Casimir bounds for Mn₉ as a ring of 9 with second-neighbour bonds

Sites 1, 3, 4, 6, 7, 9 are Mn³⁺ (s = 2); sites 2, 5, 8 are Mn²⁺ (s = 5/2). H = Σ J Sᵢ·Sⱼ over 18 bonds (model values, cm⁻¹):
J = 10 on 1–9, 3–4, 6–7
J = −8 on 1–3, 4–6, 7–9
J = −4 on 1–8, 2–4, 2–9, 3–5, 5–7, 6–8
J = 2 on 1–2, 2–3, 4–5, 5–6, 7–8, 8–9
Bound E₀, the lowest of its 3,375,000 energies, by splitting H into solvable pieces.

Bounds, including those in the coupled state's steps, are rounded outwards (lower ones down, upper ones up). Gaps, the slack and its shares come from the printed numbers.

If H is a sum of pieces, E₀ is at least the sum of their lowest eigenvalues. S(A) sums the spins on the sites A, so S(A)² = Σ s(s+1) + 2Σ Sᵢ·Sⱼ. Two such spins of sizes a and b, coupled to c (written a ⊗ b → c), have S(A)·S(B) = [c(c+1) − a(a+1) − b(b+1)]/2. Images are under the 6 symmetries generated by (1 3)(4 9)(5 8)(6 7) and (1 4 7)(2 5 8)(3 6 9).

Minimizing each bond, E₀ ≥ −6×2×2×(5/2 + 1) − 3×8×2×2 − 6×4×2×(5/2) − 3×10×2×(2 + 1) = −480. That would need S₁·S(2,9) = −7 − 6 = −13, below its minimum −11.

A star is a site with some of its neighbours. A linear program shares the couplings among stars:
  2 S₁·S(2,9) ≥ −2×2×(9/2 + 1) = −22; likewise S₃·S(2,4), S₄·S(3,5), S₆·S(5,7), S₇·S(6,8) and S₉·S(1,8)
  −8 S₁·S₃ ≥ −8×2×2 = −32; likewise S₄·S₆ and S₇·S₉
  −4 S₁·S₈ ≥ −4×2×(5/2) = −20; likewise S₂·S₄, S₂·S₉, S₃·S₅, S₅·S₇ and S₆·S₈
  6 S₁·S₉ ≥ −6×2×(2 + 1) = −36; likewise S₃·S₄ and S₆·S₇
Pairs in several pieces get their full J: 6 + 2×2 = 10 on 1–9 (and pairs equivalent by symmetry). So E₀ ≥ −6×22 − 3×32 − 6×20 − 3×36 = −456. Triangles such as S(1,2,3)² gain nothing. Bicliques such as S(1,2)·S(3,9) gain nothing.

S(A)², S(B)² and S(A)·S(B) commute, so mixed pieces are solvable too, bonded or not:
  −(17/20) S₁·S(3,6,7,8) + (9/40) S(3,6,7,8)² is least at 2 ⊗ 7/2 → 11/2: −(17/20)×7 + (9/40)×(63/4) = −77/32 [6 images]
  (2/5) S(1,3)·S(2,4,9) + (3/10) S(1,3)² + (1/8) S(2,4,9)² is least at 4 ⊗ 11/2 → 3/2: (2/5)×(−26) + (3/10)×20 + (1/8)×(143/4) = 11/160 [3 images]
  (23/20) S₁·S(2,9) + (1/4) S(2,9)² is least at 2 ⊗ 9/2 → 5/2: (23/20)×(−11) + (1/4)×(99/4) = −517/80 [6 images]
  −(69/20) S₁·S(3,8) + (39/40) S(3,8)² is least at 2 ⊗ 7/2 → 11/2: −(69/20)×7 + (39/40)×(63/4) = −1407/160 [6 images]
  −(9/10) S₂·S(4,9) + (11/40) S(4,9)² is least at 5/2 ⊗ 4 → 13/2: −(9/10)×10 + (11/40)×20 = −7/2 [3 images]
  −(12/5) S₂·S(6,7) + 3 S(6,7)² is least at 5/2 ⊗ 1 → 7/2: −(12/5)×(5/2) + 3×2 = 0 [3 images]
Pairs in several pieces get their full J: 23/20 + 9/20 + 2/5 = 2 on 1–2; 3/5 − 2×17/20 − 2×69/20 = −8 on 1–3; 9/20 + 2/5 − 17/20 = 0 on 1–4; 39/20 + 9/20 − 12/5 = 0 on 1–5; 11/20 + 2×9/20 + 1/4 − 2×17/20 = 0 on 1–6; 1/2 + 9/20 + 1/4 − 17/20 − 9/10 − 69/20 = −4 on 1–8; 6 + 2×23/20 + 2×9/20 + 2×2/5 = 10 on 1–9 (and pairs equivalent by symmetry). Subtract the squares' s(s+1) terms, (168/5)×6 + (363/40)×(35/4) = 44961/160. So E₀ ≥ −6×77/32 + 3×11/160 − 6×517/80 − 6×1407/160 − 3×7/2 − 44961/160 = −15891/40.

Any state's mean energy bounds E₀ from above. A collinear state with 2, 4, 6, 9 down frustrates 6–8, 7–8, 7–9 and gives −3×40 − 2×32 − 5×20 − 5×10 + 10 + 20 + 32 = −272. In a coupled state Sᵢ acts as gᵢS(A) (projection theorem), with g = 1 at first. Joining A to B adds the energy K times the product S(A)·S(B), where K = Σ J gᵢgⱼ over the bonds between them:
  Align S(2,9) to 9/2: g = 4/9 for s = 2 and 5/9 for s = 5/2, inner bonds −4×5 = −20.
  Align S(3,5) to 9/2: g = 4/9 for s = 2 and 5/9 for s = 5/2, inner bonds −4×5 = −20.
  Align S(6,8) to 9/2: g = 4/9 for s = 2 and 5/9 for s = 5/2, inner bonds −4×5 = −20.
  S(3,5) with S₄, 9/2 ⊗ 2 → 5/2: product (8.75 − 24.75 − 6)/2 = −11, K = 10×(4/9) + 2×(5/9) = 50/9, energy −550/9; g scales by (24.75 − 11)/8.75 = 11/7 and −4/7.
  S(6,8) with S₇, 9/2 ⊗ 2 → 5/2: product (8.75 − 24.75 − 6)/2 = −11, K = 10×(4/9) + 2×(5/9) = 50/9, energy −550/9; g scales by (24.75 − 11)/8.75 = 11/7 and −4/7.
  S(3,4,5) with S(6,7,8), 5/2 ⊗ 5/2 → 3: product (12 − 8.75 − 8.75)/2 = −2.75, K = −8×(−4/7)×(44/63) + 2×(44/63)×(55/63) − 4×(−4/7)×(55/63) > 6.4076, energy < −17.620; g scales by 1/2 and 1/2.
  S₁ with S(3…8), 2 ⊗ 3 → 5: product (30 − 6 − 12)/2 = 6, K = −8×(22/63) − 4×(55/126) = −286/63, energy −572/21; g scales by (6 + 6)/30 = 2/5 and 3/5.
  S(1,3…8) with S(2,9), 5 ⊗ 9/2 → 1/2: product (0.75 − 30 − 24.75)/2 = −27, K = 2×(2/5)×(5/9) + 10×(2/5)×(4/9) + 2×(22/105)×(5/9) − 4×(−6/35)×(5/9) − 8×(−6/35)×(4/9) + 2×(11/42)×(4/9) = 3476/945, energy −3476/35.
So E₀ ≤ −3×20 − 2×550/9 − 17.620 − 572/21 − 3476/35 < −326.39, with S = 1/2.

method | certified E₀ | relative gap to −368.28
18 bonds | ≥ −480.00 | 30%
+ 99 stars | ≥ −456.00 | 24%
+ 9 triangles | ≥ −456.00 | 24%
+ 9 bicliques | ≥ −456.00 | 24%
27 pieces as above | ≥ −397.28 | 7.9%
best mixed pieces found (0.2 s) | ≥ −396.86 | 7.8%
SDP, ⟨O†O⟩ ≥ 0 for O linear in the spins (8 moments, <0.1 s) | ≥ −494.53 | 34%
SDP, O quadratic (132 moments, 0.1 s) | ≥ −373.13 | 1.3%
collinear | ≤ −272.00 | 26%
coupled | ≤ −326.39 | 11%
matrix-product state (80 multiplets kept, S = 1/2, 1 s) | ≤ −368.28 | 0

Uncertified ⟨Sᵢ·Sⱼ⟩, averaged over images, in the matrix-product state (coupled state in brackets): −5.27 (−4.36) on 1–2, 2.78 (1.75) on 1–3, 3.90 (3.59) on 1–8, −4.83 (−4.86) on 1–9. The last split's slack, −368.28 + 397.275 = 28.995, divides among its pieces by how far their means in that state (from unrounded correlations) exceed their minima:
piece | mean | minimum | share with images
−2.4 S₂·S(6,7) + 3 S(6,7)² | 3.86 | 0 | 40%
−3.45 S₁·S(3,8) + 0.975 S(3,8)² | −7.35 | −1407/160 | 30%
−0.85 S₁·S(3,6,7,8) + 0.225 S(3,6,7,8)² | −1.69 | −77/32 | 15%
1.15 S₁·S(2,9) + 0.25 S(2,9)² | −5.98 | −6.4625 | 10%
−0.9 S₂·S(4,9) + 0.275 S(4,9)² | −3.22 | −3.5 | 3%
0.4 S(1,3)·S(2,4,9) + 0.3 S(1,3)² + 0.125 S(2,4,9)² | 0.32 | 11/160 | 3%
Rounding makes the shares total 101%.